Two-sided Dirac bounds for a muon bound to a hollow Au nucleus

In the continuum in three dimensions (ħ = c = 1, unit mass), the radial Dirac equations are G′ + κG/r = (1 + E − V)F and F′ − κF/r = (1 − E + V)G, with V = −0.577/2.9 for r < 2.9 and −0.577/r beyond. This models a fixed nucleus with Z = 79, with rounded parameters and no other forces, and mc² is taken as 105.7 MeV. Bound the lowest level above −1 for κ = −3 (3d5/2), κ = 2 (3d3/2) and κ = −4 (4f7/2). Errors are relative to the binding energy 1 − E.

Bounds are rounded outwards (lower ones down, upper ones up). Errors come from the printed numbers.

Eliminating F shows that Q = ∫[(G′ + κG/r)²/(1 + E − V) + (1 − E + V)G²] dr vanishes on an eigenfunction. Its denominator is positive for E > −1, as V ≤ 0. Completing the square with any guess y(r) for −F/G gives Q ≥ ∫(1 + y²)(L − E)G² dr, where L = V + (1 − y² + y′ − 2κy/r)/(1 + y²). So E ≥ inf L. Since Q falls as E rises, any G with Q < 0 at a trial energy under 1 puts a level below it (Talman's minimax). Averages are taken in G². From a simple start, and with coefficients from convex optimization, each step adds the term that does best and can be rounded and proved in interval arithmetic, with near ties going to the shorter formula. A few of the others, picked by rank, are compared with it, using unrounded and uncertified optima. The tables give L at a few radii, the lower bound's error, and the time to round and prove it. Errors are measured from the middle of a validated node count's interval.

Take κ = −3 (3d5/2). As V ≥ −0.577/r, E ≥ √(1 − (0.577/3)²) ≥ 0.9813296 (0.038%).
1. With y = 0.097073, y′ + 6y/r = 0.582438/r and L ≥ 0.9813295, tightest at r = ∞.
A node count gives 0.981336774 < E < 0.981336775.
step | L(6) | L(11) | L(17) | L(25) | L(40) | error | time
1 | 0.9813297 | 0.9813297 | 0.9813296 | 0.9813296 | 0.9813296 | 0.039% | 20 ms
G = r³ e^(−0.2r) has ⟨V⟩ ≈ −0.038458762 and ⟨0.2²/(1.9813466 − V)⟩ ≈ 0.019805285, whose sum is below −0.0186534, so E ≤ 0.9813466 (0.053%). G = r^2.96 e^(−0.193r) has ⟨V⟩ ≈ −0.0376144530 and ⟨(0.04/r + 0.193)²/(1.9813374 − V)⟩ ≈ 0.0189517859, whose sum is below −0.0186626, so E ≤ 0.9813374 (0.0034%). The Schrödinger equation gives about 0.981510, rest mass included, which these bounds exclude even without the node count.

Take κ = 2 (3d3/2).
1. With y = −2.26/r + 0.088, y′ − 4y/r = 11.3/r² − 0.352/r and L ≥ 0.98035, tightest at r ≈ 16.
2. Adding 1/(0.5 + r) removes 96% of the error. That gain would be 97% as large with r/(25 + r²). With y = −0.62/r + 0.09803 − 1.8908/(0.5 + r), y′ − 4y/r = 3.1/r² − 0.39212/r + 7.5632(2 + 5r)/(r(1 + 2r)²) and L ≥ 0.980961, tightest at r ≈ 14 and ∞.
3. Adding e^(−2r) removes 29% of the error. That gain would be 73% as large with r e^(−2r). With y = −0.66/r + 0.098 − 1.85/(0.5 + r) − 3e^(−2r), y′ − 4y/r = 3.3/r² − 0.392/r + 7.4(2 + 5r)/(r(1 + 2r)²) + (12/r + 6)e^(−2r) and L ≥ 0.980969, tightest at r ≈ 14.
A node count gives 0.98098846 < E < 0.98098847.
step | L(5) | L(11) | L(17) | L(24) | L(40) | error | time
1 | 0.98757 | 0.98088 | 0.98038 | 0.98083 | 0.98186 | 3.4% | 80 ms
2 | 0.981084 | 0.980964 | 0.980962 | 0.980965 | 0.980967 | 0.14% | 0.2 s
3 | 0.981049 | 0.980970 | 0.980970 | 0.980971 | 0.980973 | 0.10% | 0.2 s
G = r³ e^(−0.2r) has ⟨V⟩ ≈ −0.038458762 and ⟨(5/r − 0.2)²/(1.9809952 − V)⟩ ≈ 0.019453932, whose sum is below −0.0190048, so E ≤ 0.9809952 (0.035%). G = r^2.9 e^(−0.194r) has ⟨V⟩ ≈ −0.038589356 and ⟨(4.9/r − 0.194)²/(1.9809901 − V)⟩ ≈ 0.019579382, whose sum is below −0.0190099, so E ≤ 0.9809901 (0.0086%).

Take κ = −4 (4f7/2). As V ≥ −0.577/r, E ≥ √(1 − (0.577/4)²) ≥ 0.9895412762 (0.000079%).
1. With y = 0.0725041 + 0.00000143146/(1 + r), y′ + 8y/r = 0.5800328/r + 0.00000143146(8 + 7r)/(r(1 + r)²) and L ≥ 0.989541274, tightest at r ≈ 24.
A node count gives 0.989541284 < E < 0.989541285.
step | L(10) | L(20) | L(30) | L(41) | L(60) | error | time
1 | 0.989541304 | 0.989541275 | 0.989541275 | 0.989541277 | 0.989541280 | 0.00010% | 0.1 s
G = r⁴ e^(−0.15r) has ⟨V⟩ ≈ −0.021637490 and ⟨0.15²/(1.9895502 − V)⟩ ≈ 0.011187603, whose sum is below −0.0104498, so E ≤ 0.9895502 (0.085%). G = r^3.96 e^(−0.144r) has ⟨V⟩ ≈ −0.0209818096 and ⟨(0.04/r + 0.144)²/(1.9895414 − V)⟩ ≈ 0.0105231441, whose sum is below −0.0104586, so E ≤ 0.9895414 (0.0011%).

Without the node counts, the best bounds above put E(2) − E(−3) between −0.0390 and −0.0358 MeV, which fixes the sign of this spin–orbit splitting, and E(−4) − E(2) between 0.9038 and 0.9062 MeV.